Lower bounds from smaller clusters, for a biexciton on an ionized donor with hole mass 8 and electron mass 1

Five point charges move in continuous three-dimensional space, with H = Σ pᵢ²/2mᵢ + Σᵢ<ⱼ qᵢqⱼ/rᵢⱼ and ħ = 1. Particles 1 to 5 have charges +1, +1, +1, −1, −1 and masses ∞, 8, 8, 1, 1. E is the bottom of the spectrum, with identical particles symmetric in space. Labels such as 14 name groups of particles. Bound E by splitting H.

Bounds are rounded outwards (lower ones down, upper ones up). Gaps, and percentages of them, come from the printed numbers.

If H is split into pieces, E is at least the sum of their ground energies. An attraction −g/r with kinetic energy νk²/2, where the momentum k is conjugate to the separation, has the ground energy −g²/(2ν). An isolated pair has ν = 1/mᵢ + 1/mⱼ:
attracting pairs | g | ν | energy alone
14, 15 | 1 | 1 | −0.5
24, 25, 34, 35 | 1 | 1.125 | −4/9

Drop the repulsions (12, 13, 23, 45) and divide each particle's kinetic energy equally among its attractions. Rounded down, the pairs get ν₁₄ = ν₁₅ = 1/3; ν₂₄ = ν₂₅ = ν₃₄ = ν₃₅ = 0.3958, so E ≥ −½[2 × 1/(1/3) + 4 × 1/0.3958] ≥ −8.0531. Better, particle 2 gives 0.5 to 24 and 0.5 to 25; 3 gives 0.5 to 34 and 0.5 to 35; 4 gives 0.38 to 14, 0.31 to 24 and 0.31 to 34; 5 gives 0.38 to 15, 0.31 to 25 and 0.31 to 35. Then ν₁₄ = ν₁₅ = 0.38; ν₂₄ = ν₂₅ = ν₃₄ = ν₃₅ = 0.3725, and E ≥ −½[2 × 1/0.38 + 4 × 1/0.3725] ≥ −8.0008.

Any combination Σcₙpₙ with cⱼ − cᵢ = 1 (and c₁ = 0) is conjugate to the separation of i and j. A semidefinite program picks
k₁₄ = 0.166p₂ + 0.166p₃ + p₄ + 0.093p₅, ν₁₄ = 0.48
k₁₅ = 0.166p₂ + 0.166p₃ + 0.093p₄ + p₅, ν₁₅ = 0.48
k₂₄ = −0.303p₂ + 0.042p₃ + 0.697p₄ − 0.061p₅, ν₂₄ = 0.525
k₂₅ = −0.303p₂ + 0.042p₃ − 0.061p₄ + 0.697p₅, ν₂₅ = 0.525
k₃₄ = 0.042p₂ − 0.303p₃ + 0.697p₄ − 0.061p₅, ν₃₄ = 0.525
k₃₅ = 0.042p₂ − 0.303p₃ − 0.061p₄ + 0.697p₅, ν₃₅ = 0.525
To three decimals, Σνk² is 0.125p₂² + 0.125p₃² + 0.998p₄² + 0.998p₅² − 0.001p₂·p₃, and twice the kinetic energy is 0.125p₂² + 0.125p₃² + p₄² + p₅². Unrounded, the latter minus the former is positive semidefinite. So E ≥ −½[2 × 1/0.48 + 4 × 1/0.525] ≥ −5.8929.

A triple can also keep part of a repulsion. Each takes a positive part of the kinetic form, which fixes its three ν (rounded here, with their shares of the isolated values; the rest of each is spent in triples that lack that pair). Its energy is at least inf (hφ)/φ for its Hamiltonian h and any φ > 0 (Barta). Here log φ is a polynomial of 255 terms in compactified distances, and Bernstein expansions verify the infimum. With optimized shares:
145: potential −0.23/r₁₄ − 0.23/r₁₅ + 0.46/r₄₅, with ν₁₄ = 0.1359 (14%), ν₁₅ = 0.1359 (14%), ν₄₅ < 0.0001. Its pair 14 alone would have −0.1946, and the triple is above −0.19502.
245 (and likewise 345): potential −0.16/r₂₄ − 0.16/r₂₅ + 0.27/r₄₅, with ν₂₄ = 0.1232 (11%), ν₂₅ = 0.1232 (11%), ν₄₅ < 0.0001. Its pair 24 alone would have −0.1039, and the triple is above −0.10400.
124 (and likewise 125, 134, 135): potential −0.385/r₁₄ − 0.43/r₂₄ + 0.5/r₁₂, with ν₁₄ = 0.3002 (30%), ν₂₄ = 0.3741 (33%), ν₁₂ = 0.0041 (3.3%). Its pair 24 alone would have −0.2471, and the triple is above −0.25023.
234 (and likewise 235): potential −0.41/r₂₄ − 0.41/r₃₄ + 0.5/r₂₃, with ν₂₄ = 0.3436 (31%), ν₃₄ = 0.3436 (31%), ν₂₃ = 0.0009 (0.36%). Its pair 24 alone would have −0.2446, and the triple is above −0.24620.
So E ≥ −0.19502 − 2 × 0.10400 − 4 × 0.25023 − 2 × 0.24620 ≥ −1.8964.

From above, 300 correlated Gaussians give E ≤ −1.1119, in ball arithmetic. Relative to that energy:
pieces | E ≥ | gap | seconds
pairs, equal shares | −8.0531 | 624% | –
pairs, tuned shares | −8.0008 | 620% | –
pairs, mixed momenta | −5.8929 | 430% | 0.02
triples | −1.8964 | 71% | 79
Thus −1.8964 ≤ E ≤ −1.1119, from the row for triples. Triples close 84% of the gap that pairs leave.

The rest is uncertified. The triples' own trial energies add up to −1.8803, so up to about 2.1% of their gap comes from bounding them, and the rest from the splitting. With the repulsions dropped, the best triples would give about −5.63. In the Gaussian state the repulsion is 0.940 (12, 13), 0.375 (23) and 0.489 (45), or 38% of the pairs' gap of 4.7810. Each triple's mean in that state exceeds its bound. The last column is the loss, relative to |E|, of the best splitting without that triple and its copies.
triple | mean | excess, over all copies | loss without it
145 | −0.02624 | 0.16878 | 9.3%
245 (×2) | −0.01236 | 0.18328 | 12%
124 (×4) | −0.17904 | 0.28476 | 124%
234 (×2) | −0.17241 | 0.14758 | 32%

The relaxations' optimal ⟨1/r⟩, beside the Gaussian state's:
pairs | coupling | pairs' optimum | triples' optimum | Gaussians
12, 13 | +1 | dropped | 0.22 | 0.470
14, 15 | −1 | 2.08 | 0.85 | 0.778
23 | +1 | dropped | 0.084 | 0.375
24, 25, 34, 35 | −1 | 1.90 | 0.65 | 0.618
45 | +1 | dropped | under 0.004 | 0.489